Particular solutions in a notched hexagon

The vertices are A(0, 0), B(7, 0), C(5, 1), D(8, 2), E(5, 3) and F(1, 3), anticlockwise. Enclose the lowest eigenvalues of the continuum −∇² with hard walls.

Bounds are rounded outwards (lower ones down, upper ones up), and the relative error ε is rounded up.

In polar coordinates about a corner, with θ = 0 on the next side and continuous across the polygon, write [ν] = J_ν(1.22r) sin νθ. If ν is a multiple of 180°/angle, this vanishes on both adjacent sides. The sum u of the terms below solves −∇²u = 1.22²u exactly, and is fitted to be small on the walls. Every fit starts from an accurate finite-element estimate of the level.

corner | angle | terms | r, θ at (3, 1.5) | value there
A | 71.57° | −0.72[2.515] | 3.354, 26.6° | −0.2864
B | 26.57° | 0.15[6.776] | 4.272, 6.0° | 0.0080
C | 315° | 0.76[4/7] + 0.15[8/7] − 0.74[12/7] − 0.46[16/7] + 1.01[20/7] + 0.64[24/7] − 0.74[4] | 2.062, 147.5° | 1.0063
D | 36.87° | 0.41[4.882] | 5.025, 24.1° | 0.1359
E | 161.57° | 0.18[1.114] − 0.51[2.228] − 0.9[3.342] + 0.13[4.456] | 2.500, 36.9° | −0.3744
F | 108.43° | 1.36[1.660] + 0.32[3.320] | 2.500, 71.6° | 0.5120

side | u at its midpoint, corner by corner | proved bound on its size along the side
AB | 0.134 − 0.069 + 0.030 − 0.061 = 0.034 | 0.035
BC | 0.045 − 0.022 + 0.215 − 0.257 = −0.019 | 0.022
CD | 0.090 + 3×10⁻⁵ + 0.066 − 0.134 ≈ 0.022 | 0.039
DE | 0.0900 + 0.0001 − 0.0286 − 0.0597 = 0.0018 | 0.017
EF | −0.128 − 0.023 + 0.082 + 0.088 = 0.019 | 0.022
FA | 0.051 + 0.159 − 0.049 − 0.152 = 0.009 | 0.033

On the disc of radius 1.5 about (3, 1.5), the angular mean of u is 1.001 J₀(1.22r), whose square integrates to 1.001²π×1.5²(J₀² + J₁²), with J₀ = 0.323 and J₁ = 0.582 at the rim. So ‖u‖ ≥ 1.77. Then ε = (wall maximum)√area/‖u‖ ≤ 0.039√17.5/1.77 ≤ 0.093, and Moler–Payne puts a level between 1.22²/(1 ± ε), in [1.36, 1.65]. It is λ₁, since finite elements prove λ₂ ≥ 2.66. Longer sums, with the wavenumber refitted, give:

terms | relative error ε | lower | upper | time
24 | 0.012 | 1.493 | 1.531 | 0.4 s
32 | 0.011 | 1.495 | 1.529 | 0.6 s
40 | 0.0034 | 1.507 | 1.518 | 0.7 s
48 | 0.0015 | 1.5098 | 1.5145 | 0.9 s

With one corner left out and all 40 terms placed at the others, ε is 0.84 without C (ν = 4/7), 0.018 without E (ν = 1.114), 0.0077 without F (ν = 1.660), 0.0032 without D (ν = 4.882), 0.0029 without B (ν = 6.776) and 0.0027 without A (ν = 2.515).

Higher levels are enclosed in the same way, and numbered by finite-element bounds on their neighbours.

level | the one before ≤ | the next ≥ | ε, 48 terms | enclosure
2 | 1.52 | 4.29 | 0.0038 | 2.695 to 2.716
3 | 2.71 | 4.73 | 0.0033 | 4.352 to 4.382
4 | 4.37 | 5.93 | 0.0055 | 4.791 to 4.845